Ising model on the rectangular lattice, with J₁, J₂, J₄, J₅, J₆ and J₇′

The infinite rectangular lattice consists of the integer points (x, y), with metric R² = x² + 2y². Each site has a spin σ = ±1, and H = Σ J σᵢσⱼ, counting each pair once, with couplings labelled by symmetry class.

class | R² | example | pairs per site
1 | 1 | (0,0) to (1,0) | 1
2 | 2 | (0,0) to (0,1) | 1
4 | 4 | (0,0) to (2,0) | 1
5 | 6 | (0,0) to (2,1) | 2
6 | 8 | (0,0) to (0,2) | 1
7′ | 9 | (0,0) to (3,0) | 1

Bound the ground-state energy per site, E₀, for (J₁, J₂, J₄, J₅, J₆, J₇′) = (−5, 2, 2, 1, 2, 2), (4, −2, 1, 1, 1, 1), (−12, 2, 7, 2, 5, −1), (8, 3, 5, −3, −1, −6), (3, 1, 1, 1, 1, −1), (3, 1, 1, 2, 1, −2), (−6, 1, 1, −1, 1, −1) and (5, −1, 1, −1, 1, −1).

With spatial averages C = ⟨σᵢσⱼ⟩, the energy per site is E = J₁C₁ + J₂C₂ + J₄C₄ + 2J₅C₅ + J₆C₆ + J₇′C₇′. An inequality that holds in every state of a small cluster can be averaged over all the cluster's symmetry images. That makes it a linear constraint on these moments in any configuration, periodic or not. Below, a, b, c, … are the values on a cluster's sites, in order, and brackets give the classes of their pairs. Each step adds a constraint that the last optimum violates, and minimizes E again. The steps were picked from a wider search, with the final certificate known.

For (−5, 2, 2, 1, 2, 2), E = −5C₁ + 2C₂ + 2C₄ + 2C₅ + 2C₆ + 2C₇′. Term by term, E ≥ −15 at the moments (C₁, C₂, C₄, C₅, C₆, C₇′) = (1, −1, −1, −1, −1, −1).
On the straight row a (0,0), b (1,0), c (2,0) [ab, bc in class 1; ac in 4], ⟨(a−b+c)²⟩ = 3 − 4C₁ + 2C₄ ≥ 1, as the sum is odd, so L₁ = 1 − 2C₁ + C₄ ≥ 0. It was −2 at the last optimum; now linear programming gives E ≥ −11 at (1, −1, 1, −1, −1, −1).
On the triangle a (0,0), b (2,1), c (0,2) [ab, bc in 5; ac in 6], (a+b+c)² ≥ 1 gives L₂ = 1 + 2C₅ + C₆ ≥ 0. It was −2; now E ≥ −9 at (1, −1, 1, 0, −1, −1).
On (0,0), (0,1), (0,2) [ab, bc in 2; ac in 6], (a+b+c)² ≥ 1 gives L₃ = 1 + 2C₂ + C₆ ≥ 0. It was −2; now E ≥ −7 at (1, −1, 1, −1, 1, −1).
On (0,0), (1,0), (3,0) [ab in 1; bc in 4; ac in 7′], (a−b+c)² ≥ 1 gives L₄ = 1 − C₁ − C₄ + C₇′ ≥ 0. It was −2; now E ≥ −19/3 at (1/3, −1, −1/3, −1, 1, −1).
The certificate is E + 19/3 = (7/3)L₁ + L₂ + L₃ + (1/3)L₄ + (5/3)(1 + C₇′), in which no term is negative. From above, a search of periodic cells suggests σ = −1 only where 2x + 3y ≡ 0, 1, 2, 3, 5, 10 mod 12 (12-site cell). Per cell 4 of 12, 6 of 12, 8 of 12, 12 of 24, 12 of 12 and 12 of 12 pairs are antiparallel, and the moments are (1/3, 0, −1/3, 0, −1, −1), so E₀ = −19/3.
Relative to the ordering energy (a uniformly random configuration’s energy minus this one’s), 19/3, the gap went 137%, 74%, 42%, 11%, 0, and dropping one constraint reopens it to 74% (L₁), 32% (L₂), 32% (L₃) or 11% (L₄). The simpler choice of σ = −1 only where x − y ≡ 0, 1, 2 mod 6 (6-site cell) has moments (1/3, 1/3, −1/3, −1/3, −1/3, −1), so the certificate's nonzero term is L₃ = 4/3, and it lies 4/3 above the lower bound.

For (4, −2, 1, 1, 1, 1), E = 4C₁ − 2C₂ + C₄ + 2C₅ + C₆ + C₇′. With L₁ to L₄, E ≥ −9 at (−1, 1, −1, −1, 1, −1).
On the sites of L₁, (a+b+c)² ≥ 1 gives L₅ = 1 + 2C₁ + C₄ ≥ 0. It was −2; now E ≥ −7 at (−1, 1, 1, −1, 1, −1).
On (0,0), (2,0), (0,1) [ac in 2; ab in 4; bc in 5], (b+c−a)² ≥ 1 gives L₆ = 1 − C₂ − C₄ + C₅ ≥ 0. It was −2; now E ≥ −6 at (−1/2, 1, 0, 0, −1, −1).
On the sites of L₃, (a−b+c)² ≥ 1 gives L₇ = 1 − 2C₂ + C₆ ≥ 0. It was −2; now E ≥ −5 at (−1, 0, 1, 0, −1, −1).
The certificate is E + 5 = (1/2)L₂ + 2L₅ + L₆ + (1/2)L₇ + (1 + C₇′). Take σ = −1 only where 2x + y ≡ 0, 1 mod 4 (4-site cell). Per cell 4 of 4, 2 of 4, 0 of 4, 4 of 8, 4 of 4 and 4 of 4 pairs are antiparallel, which matches the optimum, so E₀ = −5.
Relative to the ordering energy, 5, the gap went 80%, 40%, 20%, 0, and dropping one constraint reopens it to 20% (L₂), 80% (L₅), 40% (L₆) or 20% (L₇). For general couplings the multipliers are (2J₄ + 4J₅ − J₁)/4 on L₂, J₁/2 on L₅, (J₁ − 2J₄)/2 on L₆, (2J₄ − J₁ − 2J₂)/4 on L₇, (J₁ + J₂ − 2J₄ − 2J₅ + 2J₆)/2 on (1 + C₆) and J₇′ on (1 + C₇′). Varying J₆ alone, the proof holds for J₆ ≥ 1.

For (−12, 2, 7, 2, 5, −1), E = −12C₁ + 2C₂ + 7C₄ + 4C₅ + 5C₆ − C₇′. With L₁ to L₇, E ≥ −13 at (0, 0, −1, 0, −1, 1).
On the sites of L₄, (b+c−a)² ≥ 1 gives L₈ = 1 − C₁ + C₄ − C₇′ ≥ 0. It was −1; now E ≥ −12 at (0, 0, −1, 0, −1, 0).
The certificate is E + 12 = (11/2)L₁ + 2L₂ + L₃ + L₈ + (1/2)(1 + C₄) + 2(1 + C₆). Take σ = −1 only where x − y ≡ 0, 1 mod 4 (4-site cell). Per cell 2 of 4, 2 of 4, 4 of 4, 4 of 8, 4 of 4 and 2 of 4 pairs are antiparallel, which matches the optimum, so E₀ = −12.
Relative to the ordering energy, 12, the gap went 8.3%, 0, and dropping one constraint reopens it to 92% (L₁), 33% (L₂), 17% (L₃) or 8.3% (L₈). As C₂ = (1/2)L₃ − (1/2)(1 + C₆), any configuration within ε of E₀ has −(1/4)ε ≤ C₂ ≤ (1/2)ε.

For (8, 3, 5, −3, −1, −6), E = 8C₁ + 3C₂ + 5C₄ − 6C₅ − C₆ − 6C₇′. With L₁ to L₈, E ≥ −61/3 at (−1/3, −1, −1/3, 1, 1, 1).
On the sites of L₆, (a−b+c)² ≥ 1 gives L₉ = 1 + C₂ − C₄ − C₅ ≥ 0. It was −2/3; now E ≥ −55/3 at (−1/3, −1/3, −1/3, 1, 1, 1).
On a (1,1), b (−1,0), c (2,0), d (0,1) [da in 1; ab, cd in 5; bc in 7′], one of a = b, b = c, c = d, d ≠ a must fail. Their failure rates obey 2(1 − C₅)/2 + (1 − C₇′)/2 + (1 + C₁)/2 ≥ 1, or L₁₀ = 2 + C₁ − 2C₅ − C₇′ ≥ 0. It was −4/3; now E ≥ −49/3 at (−1/3, −1, −1/3, 1/3, 1, 1).
The certificate is E + 49/3 = (10/3)L₅ + (5/3)L₈ + 3L₁₀ + 3(1 + C₂) + (1 − C₆) + (4/3)(1 − C₇′). Take σ = −1 only where 2x + 3y ≡ 0, 1, 2 mod 6 (6-site cell). Per cell 4 of 6, 6 of 6, 4 of 6, 4 of 12, 0 of 6 and 0 of 6 pairs are antiparallel, which matches the optimum, so E₀ = −49/3.
Relative to the ordering energy, 49/3, the gap went 24%, 12%, 0, and dropping one constraint reopens it to 41% (L₅), 10% (L₈) or 12% (L₁₀). For general couplings the multipliers are (J₁ + J₄ + J₅)/3 on L₅, (2J₄ − J₁ − J₅)/3 on L₈, −J₅ on L₁₀, J₂ on (1 + C₂), −J₆ on (1 − C₆) and (J₁ − 2J₄ + 4J₅ − 3J₇′)/3 on (1 − C₇′). Varying J₄ alone, the proof holds for 5/2 ≤ J₄ ≤ 7. Above 7 the structure is beaten by σ = −1 only where x + 2y ≡ 0, 1 mod 4 (4-site cell), with moments (0, −1, −1, 1, 1, 0).

For (3, 1, 1, 1, 1, −1), E = 3C₁ + C₂ + C₄ + 2C₅ + C₆ − C₇′. With L₁ to L₁₀, E ≥ −5 at (−1, −1, 1, −1, 1, 1).
On the sites of L₄, (a+b−c)² ≥ 1 gives L₁₁ = 1 + C₁ − C₄ − C₇′ ≥ 0. It was −2; now E ≥ −13/3 at (−1/3, −1, −1/3, −1, 1, 1).
On the sites of L₆, (a+b+c)² ≥ 1 gives L₁₂ = 1 + C₂ + C₄ + C₅ ≥ 0. It was −4/3; now E ≥ −11/3 at (−1/3, −1/3, −1/3, −1/3, −1/3, 1).
On a (0,−1), b (−1,0), c (0,0), d (1,0), e (2,0), f (0,1) [bc, cd, de in 1; ac, cf in 2; ab, ad, bf, df in a further class 3, with R² = 3; bd, ce in 4; ae, ef in 5; af in 6; be in 7′], ⟨(a−b+c+d+2e+f)²⟩ = 9 + 4C₁ + 4C₂ + 2C₄ + 8C₅ + 2C₆ − 4C₇′ ≥ 1, so L₁₃ = 4 + 2C₁ + 2C₂ + C₄ + 4C₅ + C₆ − 2C₇′ ≥ 0. It was −4/3; now E ≥ −10/3 at (−1/3, 0, −1/3, 0, −1, 1).
The certificate is E + 10/3 = (1/2)L₂ + (1/4)L₃ + (13/12)L₅ + (1/3)L₁₁ + (1/4)L₁₃ + (1/6)(1 − C₇′). Take σ = −1 only where 4x + 3y ≡ 0, 1, 2, 3, 5, 10 mod 12 (12-site cell). Per cell 8 of 12, 6 of 12, 8 of 12, 12 of 24, 12 of 12 and 0 of 12 pairs are antiparallel, which matches the optimum, so E₀ = −10/3.
Relative to the ordering energy, 10/3, the gap went 50%, 30%, 10%, 0, and dropping one constraint reopens it to 11% (L₂), 8.0% (L₃), 50% (L₅), 20% (L₁₁) or 10% (L₁₃). The simpler choice of σ = −1 only where x + y ≡ 0 mod 2 (2-site cell) has moments (−1, −1, 1, −1, 1, −1), so the certificate's nonzero term is 1 − C₇′ = 2, and it lies (1/6)·2 = 1/3 above the lower bound.

For (3, 1, 1, 2, 1, −2), E = 3C₁ + C₂ + C₄ + 4C₅ + C₆ − 2C₇′. With L₁ to L₁₃, E ≥ −5 at (−1/3, 2/3, −1/3, −2/3, 1/3, 1).
On the sites of L₁₀, one of a ≠ b, b = c, c ≠ d, d ≠ a must fail. Their failure rates obey 2(1 + C₅)/2 + (1 − C₇′)/2 + (1 + C₁)/2 ≥ 1, or L₁₄ = 2 + C₁ + 2C₅ − C₇′ ≥ 0. It was −2/3; now E ≥ −14/3 at (−1/3, 1/3, −1/3, −1/3, −1/3, 1).
The certificate is E + 14/3 = (1/2)L₂ + (2/3)L₅ + (1/6)L₁₁ + (1/2)L₁₃ + (1/2)L₁₄ + (1/3)(1 − C₇′). Take σ = −1 only where 2x − y ≡ 0, 1, 2 mod 6 (6-site cell). Per cell 4 of 6, 2 of 6, 4 of 6, 8 of 12, 4 of 6 and 0 of 6 pairs are antiparallel, which matches the optimum, so E₀ = −14/3.
Relative to the ordering energy, 14/3, the gap went 7.1%, 0, and dropping one constraint reopens it to 2.9% (L₂), 18% (L₅), 7.1% (L₁₁), 14% (L₁₃) or 7.1% (L₁₄). As C₅ = −1/3 − (1/6)L₅ − (1/6)L₁₁ + (1/2)L₁₄ − (1/3)(1 − C₇′), any configuration within ε of E₀ has −1/3 − ε ≤ C₅ ≤ −1/3 + ε.

For (−6, 1, 1, −1, 1, −1), E = −6C₁ + C₂ + C₄ − 2C₅ + C₆ − C₇′. With L₁ to L₁₄, E ≥ −7 at (1, 0, 1, 0, −1, 1).
The certificate is E + 7 = 3L₁ + (1/2)L₇ + 2L₉ + (1/2)(1 + C₆) + (1 − C₇′). Take σ = −1 only where y ≡ 0, 1 mod 4 (4-site cell). Per cell 0 of 4, 2 of 4, 0 of 4, 4 of 8, 4 of 4 and 0 of 4 pairs are antiparallel, which matches the optimum, so E₀ = −7.
Relative to the ordering energy, 7, dropping one constraint reopens the gap to 29% (L₁), 14% (L₇) or 29% (L₉). For general couplings the multipliers are J₄ − 2J₅ on L₁, (−J₂ − 2J₅)/2 on L₇, −2J₅ on L₉, 4J₅ − J₁ − 2J₄ on (1 − C₁), (J₂ + 2J₅ + 2J₆)/2 on (1 + C₆) and −J₇′ on (1 − C₇′). Varying J₄ alone, the proof holds for −2 ≤ J₄ ≤ 1.

For (5, −1, 1, −1, 1, −1), E = 5C₁ − C₂ + C₄ − 2C₅ + C₆ − C₇′. With L₁ to L₁₄, E ≥ −16/3 at (−2/3, 0, 1/3, 2/3, −1, 0).
On the sites of L₂, (a−b+c)² ≥ 1 gives L₁₅ = 1 − 2C₅ + C₆ ≥ 0. It was −4/3; now E ≥ −5 at (−1, 1, 1, 1, 1, −1).
The certificate is E + 5 = 2L₅ + (1/2)L₇ + L₁₁ + (1/2)L₁₅ + (1 − C₅). Take σ = −1 only where x ≡ 0 mod 2 (2-site cell). Per cell 2 of 2, 0 of 2, 0 of 2, 0 of 4, 0 of 2 and 2 of 2 pairs are antiparallel, which matches the optimum, so E₀ = −5.
Relative to the ordering energy, 5, the gap went 6.7%, 0, and dropping one constraint reopens it to 57% (L₅), 20% (L₁₁) or 6.7% (L₁₅). Dropping just L₇ costs nothing. For general couplings the multipliers are J₄ − J₇′ on L₅, −J₂/2 on L₇, −J₇′ on L₁₁, (J₂ + 2J₆)/2 on L₁₅, J₁ − 2J₄ + 3J₇′ on (1 + C₁) and −J₂ − 2J₅ − 2J₆ on (1 − C₅). Varying J₅ alone, the proof holds for J₅ ≤ −1/2. Above −1/2 the structure is beaten by σ = −1 only where 2x + y ≡ 0, 1 mod 4 (4-site cell), with moments (−1, 0, 1, 0, −1, −1).

The searches whose results were kept took 0.5 s.